Delsarte–Yudin and Cohn–Woo three-point bounds for 24 particles on the sphere S⁶ with the Riesz repulsion 1/r⁵

N = 24 classical particles lie on the unit sphere in ℝ⁷, and r is the chord between two. The energy E sums 1/r⁵ over all 276 pairs, and E₀ is its minimum.

Bounds are rounded outwards (lower ones down, upper ones up). The percentages that pairs and triples leave or close come from the printed bounds, and shares of the slack are rounded so that they add up.

With t = x·y = 1 − r²/2, a pair has f(t) = 1/(2 − 2t)^(5/2). The zonal polynomials of S⁶ are P₁ = t, P₂ = (7t² − 1)/6, P₃ = (3t³ − t)/2, P₄ = (33t⁴ − 18t² + 1)/16, … By the addition theorem, each structure factor S_k = 1 + (1/12) Σ_pairs P_k(t) is a sum of squares. For h = Σ c_k P_k,
E = 288 c₀ − 12 h(1) + Σ_pairs (f − h) + 12 Σ_(k≥1) c_k S_k,
so E₀ ≥ 288 c₀ − 12 h(1) if h ≤ f and c₁, c₂, … ≥ 0.

Where should h touch f? The uniform moments are ⟨t^j⟩ = 0, 1/7, 0, 1/21, … If S₁ to S_m vanished, a particle's 23 partners would have Σ t^j = 24⟨t^j⟩ − 1 = −1, 17/7, −1, 1/7, … up to j = m. Rule m, the Gauss or Radau quadrature for these sums, puts w partners at each root t of a polynomial. As f's derivatives are nonnegative, its Hermite interpolant there is an h ≤ f. Each has c_k ≥ 0, and proves E₀ ≥ 12 Σ w f. The last column is the rule's own 1 + Σ w P_(m+1)(t), which no real configuration can make negative. All entries are calculated from the unrounded t and w.
m | polynomial | t (w) | f(t) | lower bound | S_(m+1)
1 | 23t + 1 | −1/23 (23) | 0.1589 | 43.8 | −2.8
2 | (t + 1)(77t − 5) | −1 (2.34), 0.065 (20.66) | 0.03125, 0.2091 | 52.71 | −2.0
3 | 56t² + 21t − 5 | −0.540 (6.8), 0.165 (16.2) | 0.06004, 0.2777 | 58.868 | 0.93
At m = 4 the rule needs w = −4.7 at t = −1. Rule 3 has S₅ = 2.1, S₆ = 0.90, S₇ = 0.40, S₈ = 1.1, S₉ = 1.2, and nothing negative up to k = 16, so by duality those degrees add nothing.

For an explicit h of degree 3, round the nodes to −0.55, −0.55, 0.15, 0.15 (doubled where h is tangent). Calculated unrounded and shown to 5 decimals, f's divided differences are
order 0: 0.0591, 0.0591, 0.26539, 0.26539
order 1: 0.09532, 0.29469, 0.78055
order 2: 0.28481, 0.69408
order 3: 0.58467
h = 0.0591 + 0.09532(t + 0.55) + 0.28481(t + 0.55)² + 0.58467(t + 0.55)²(t − 0.15)
= 0.17116 + 0.48901t + 0.84024t² + 0.58467t³
= 0.29119 + 0.6839 P₁ + 0.72021 P₂ + 0.38978 P₃.
Here f − h = (t + 0.55)²(t − 0.15)² f⁽⁴⁾(ξ)/24 ≥ 0, h(1) = 2.0851 and E₀ ≥ 58.84.

Could real particles follow rule 3? Call its shells A, B. The polynomials ℓ_a = Σ ℓ_ak P_k that are 1 on shell a and 0 on the others are 0.2342 − 1.4174 P₁, 0.7658 + 1.4174 P₁. Sums of their products would be uniform averages, so a pair in shell c, at t, would carry 24 Σ ℓ_ak ℓ_bk P_k(t)/n_k − ℓ_a(1)δ_bc − ℓ_b(1)δ_ac triangles with the other sides a and b, where n_k = 1, 7 counts harmonics. The table uses the unrounded t and ℓ.
ab on c | Gram determinant | count
AA on A | −0.191 | −0.038
AB on A | 0.485 | 5.843
BB on A | 0.624 | 10.352
AA on B | 0.485 | 2.455
AB on B | 0.624 | 4.35
BB on B | 0.927 | 10.845
The count is negative for AA on A. About one particle, each of its B partners would see others at azimuthal cosines −0.584 (×4.35), 0.142 (×10.845), so (from the unrounded values) their structure factors on S⁵ would start 0, 0, 0.27, 1.13, 1.95, 0.71.

For three distinct particles x, y, z let u = x·y, v = x·z, p = y·z − uv and q = (1 − u²)(1 − v²). The zonal polynomials of the azimuths about x become Q₀ = 1, Q₁ = p, Q₂ = (6p² − q)/5, Q₃ = (8p³ − 3pq)/5, Q₄ = (80p⁴ − 48p²q + 3q²)/35, Q₅ = (24p⁵ − 20p³q + 3pq²)/7, … Averaged over triples, M_k[i, j] = 22⟨u^i v^j Q_k⟩ + ⟨u^(i+j) (1 − u²)^k⟩ is positive semidefinite, by the same addition theorem, and the Gram determinant requires q ≥ p². A semidefinite program adds this up to total degree D, and interval arithmetic verifies its bound.
D | moments | nearest shells t (w) with w > 0.06, uncertified | lower bound | seconds
6 | 22 | −0.54 (6.8), −0.09 (0.1), 0.17 (16.1) | 58.893 | 0.3
8 | 40 | −0.54 (6.9), 0.17 (16.1) | 58.960 | 0.2
10 | 66 | −0.54 (6.9), 0.17 (16.1) | 58.961 | 0.8
12 | 101 | −0.54 (6.9), 0.17 (16.1) | no gain | 1.8

The best of 1000 numerical descents has, numerically, the same distances around every particle. Its pairs lie at t = −0.680 (×12), −0.536 (×60), −0.160 (×24), 0.160 (×120), 0.216 (×60), where f = 0.04833, 0.06049, 0.1220, 0.2734, 0.3244 (at the unrounded t). Its verified energy gives 58.961 ≤ E₀ ≤ 59.408. Pairs alone leave 0.91% of the upper bound. Triples close 4.6% of that at D = 6, 17.0% at D = 8, 17.2% at D = 10 and 17.2% at D = 12, leaving 0.75%.

At D = 8 the gain over pairs (uncertified) falls to 50% without M₀, 35% without M₁ and 76% without M₂. It stays above 95% without any one of q ≥ p², M₃ and M₄. At D = 12, S₁ to S₅ are 0, 0, 0.018, 0.91, 2.0 in the relaxed optimum (where 0 means under 10⁻⁴) and 0, 0.0096, 0, 1.0, 1.9 in the trial. On the trial, the certificate's slack comes from penalized triangles (62%), pairs off the contacts (13%), M₃ (11%), M₂ (11%) and smaller terms (3%). No pair's slack can exceed the gap, so interval bounds on it show that a ground state has every r ≥ 0.76.